Sharing out the kinetic energy in H₈⁷⁺ as a piece of the square lattice

Nuclei 1–8, each of charge 1, are fixed in the xy plane at (0,0), (1,0), (1,1), (2,0), (2,1), (3,0), (3,1) and (4,1), in units of 0.8. An electron in ℝ³, at distances r₁, …, r₈ from them, has H = −½Δ − 1/r₁ − … − 1/r₈ in atomic units. How well do fragments of fewer than 8 nuclei bound its ground energy E from below?

Bounds are rounded outwards (lower ones down, upper ones up). Gaps, and the percentages of them closed, come from the printed bounds.

The point group C₂h makes the sites within {1,8}, {2,7}, {3,6} and {4,5} equivalent. The distances are
site | to 1 | to 2 | to 3 | to 4 | to 5 | to 6 | to 7 | to 8
1 | 0 | 0.8 | 1.13 | 1.6 | 1.79 | 2.4 | 2.53 | 3.30
2 | 0.8 | 0 | 0.8 | 0.8 | 1.13 | 1.6 | 1.79 | 2.53
3 | 1.13 | 0.8 | 0 | 1.13 | 0.8 | 1.79 | 1.6 | 2.4
4 | 1.6 | 0.8 | 1.13 | 0 | 0.8 | 0.8 | 1.13 | 1.79

If H is an average of Hamiltonians with charges on fewer sites, E is at least the average of their ground energies, since H's ground state is a trial state for each of these fragments. If each fragment's weight is shared among its images under C₂h, it's enough to match the total charges 2 on {1,8}, 2 on {2,7}, 2 on {3,6} and 2 on {4,5}. Single atoms do best with charge 8 each and the weights 1/4, 1/4, 1/4 and 1/4, which gives E ≥ −32. For more sites, a search with linear programs picks weights, and charges in steps of 0.5. Beyond pairs it skips some sets of sites, favouring the most spread out. Pairs are certified in spheroidal coordinates, larger fragments by Birman–Schwinger.

With nearest-neighbour pairs:
−½Δ − 4/r₁ − 4/r₂ (sites 0.8 apart) ≥ −14.14, weight 1/2
−½Δ − 4/r₃ − 4/r₅ (sites 0.8 apart) ≥ −14.14, weight 1/2
The charges add up: (1/2)(4) = 2 on {1,8}; (1/2)(4) = 2 on {2,7}; (1/2)(4) = 2 on {3,6}; (1/2)(4) = 2 on {4,5}. So E ≥ −(1/2)(14.14) − (1/2)(14.14) ≥ −14.14.

With all pairs:
−½Δ − 4/r₁ − 4/r₅ (sites 1.79 apart) ≥ −10.32, weight 1/2
−½Δ − 4/r₂ − 4/r₇ (sites 1.79 apart) ≥ −10.32, weight 1/4
−½Δ − 4/r₃ − 4/r₆ (sites 1.79 apart) ≥ −10.32, weight 1/4
The charges add up: (1/2)(4) = 2 on {1,8}; (1/4)(8) = 2 on {2,7}; (1/4)(8) = 2 on {3,6}; (1/2)(4) = 2 on {4,5}. So E ≥ −(1/2)(10.32) − (1/4)(10.32) − (1/4)(10.32) ≥ −10.32.

With triples:
−½Δ − 3/r₁ − 2.5/r₄ − 2.5/r₇ (sites 1.6, 2.53, 1.13 apart) ≥ −7.54, weight 1/45
−½Δ − 3/r₁ − 2.5/r₅ − 2.5/r₆ (sites 1.79, 2.4, 1.13 apart) ≥ −7.43, weight 29/45
−½Δ − 2.5/r₂ − 2/r₃ − 3/r₇ (sites 0.8, 1.79, 1.6 apart) ≥ −7.81, weight 7/36
−½Δ − 2.5/r₂ − 2/r₄ − 3/r₇ (sites 0.8, 1.79, 1.13 apart) ≥ −8.30, weight 1/36
−½Δ − 3/r₂ − 2.5/r₄ − 3.5/r₇ ≥ −10.74, weight 1/9
The charges add up: (1/45)(3) + (29/45)(3) = 2 on {1,8}; (1/45)(2.5) + (7/36)(5.5) + (1/36)(5.5) + (1/9)(6.5) = 2 on {2,7}; (29/45)(2.5) + (7/36)(2) = 2 on {3,6}; (1/45)(2.5) + (29/45)(2.5) + (1/36)(2) + (1/9)(2.5) = 2 on {4,5}. So E ≥ −(1/45)(7.54) − (29/45)(7.43) − (7/36)(7.81) − (1/36)(8.30) − (1/9)(10.74) ≥ −7.90.

With quadruples:
−½Δ − 3/r₁ − 1.5/r₄ − 2/r₅ − 2/r₆ (sites 1.6, 1.79, 2.4, 0.8, 0.8, 1.13 apart) ≥ −8.11, weight 1/5
−½Δ − 2.5/r₁ − 1.5/r₄ − 1.5/r₅ − 1.5/r₇ (sites 1.6, 1.79, 2.53, 0.8, 1.13, 0.8 apart) ≥ −6.30, weight 1/5
−½Δ − 3/r₁ − 2/r₄ − 1.5/r₅ − 2/r₇ ≥ −8.10, weight 1/20
−½Δ − 2.5/r₁ − 1.5/r₄ − 2/r₅ − 2.5/r₈ (sites 1.6, 1.79, 3.30, 0.8, 1.79, 1.6 apart) ≥ −7.08, weight 3/20
−½Δ − 2/r₂ − 2/r₃ − 2/r₆ − 2/r₇ (sites 0.8, 1.6, 1.79, 1.79, 1.6, 0.8 apart) ≥ −7.63, weight 2/5
The charges add up: (1/5)(3) + (1/5)(2.5) + (1/20)(3) + (3/20)(5) = 2 on {1,8}; (1/5)(1.5) + (1/20)(2) + (2/5)(4) = 2 on {2,7}; (1/5)(2) + (2/5)(4) = 2 on {3,6}; (1/5)(3.5) + (1/5)(3) + (1/20)(3.5) + (3/20)(3.5) = 2 on {4,5}. So E ≥ −(1/5)(8.11) − (1/5)(6.30) − (1/20)(8.10) − (3/20)(7.08) − (2/5)(7.63) ≥ −7.41.

All 8 nuclei together, with 11 Sturmian shells each, give −6.9929 ≤ E ≤ −6.9864 in 1.7 s. Gaps are measured from −6.9864.
fragments | site sets tried | lower | gap/(−E) | previous gap closed | added time
atoms | 4 | −32 | 358% | – | –
nearest-neighbour pairs | 5 | −14.14 | 102% | 71% | 0.1 s
all pairs | 16 | −10.32 | 48% | 53% | 0.6 s
triples | 15 | −7.90 | 13% | 73% | 31 s
quadruples | 12 | −7.41 | 6.1% | 54% | 25 s

By weight, the chosen pairs are 1.79 apart, against 1.45 over all 28 pairs. Searching again without one pair and its equivalents takes −10.32 to −10.49 for {1,5}, −10.49 for {2,7} and −10.49 for {3,6}. The pair bound lets each fragment choose its own state, with these uncertified moments:
state | ⟨−½Δ⟩ | ⟨1/r⟩ at 1,8 | ⟨1/r⟩ at 2,7 | ⟨1/r⟩ at 3,6 | ⟨1/r⟩ at 4,5
{1,5}, charges 4, 4 | 7.64 | 2.24 | – | – | 2.24
{2,7}, charges 4, 4 | 7.64 | – | 2.24 | – | –
{3,6}, charges 4, 4 | 7.64 | – | – | 2.24 | –
all 8 | 1.8 | 0.647 | 1.13 | 1.11 | 1.52
On average they pay 7.64 of kinetic energy for 18.0 of attraction, where the real state pays 1.8 for 8.8.

The nuclei repel by at least 23.21, so the −14.14 from nearest-neighbour pairs, unlike the atoms' bound, puts this geometry above −0.5, the energy of hydrogen and 7 distant bare nuclei.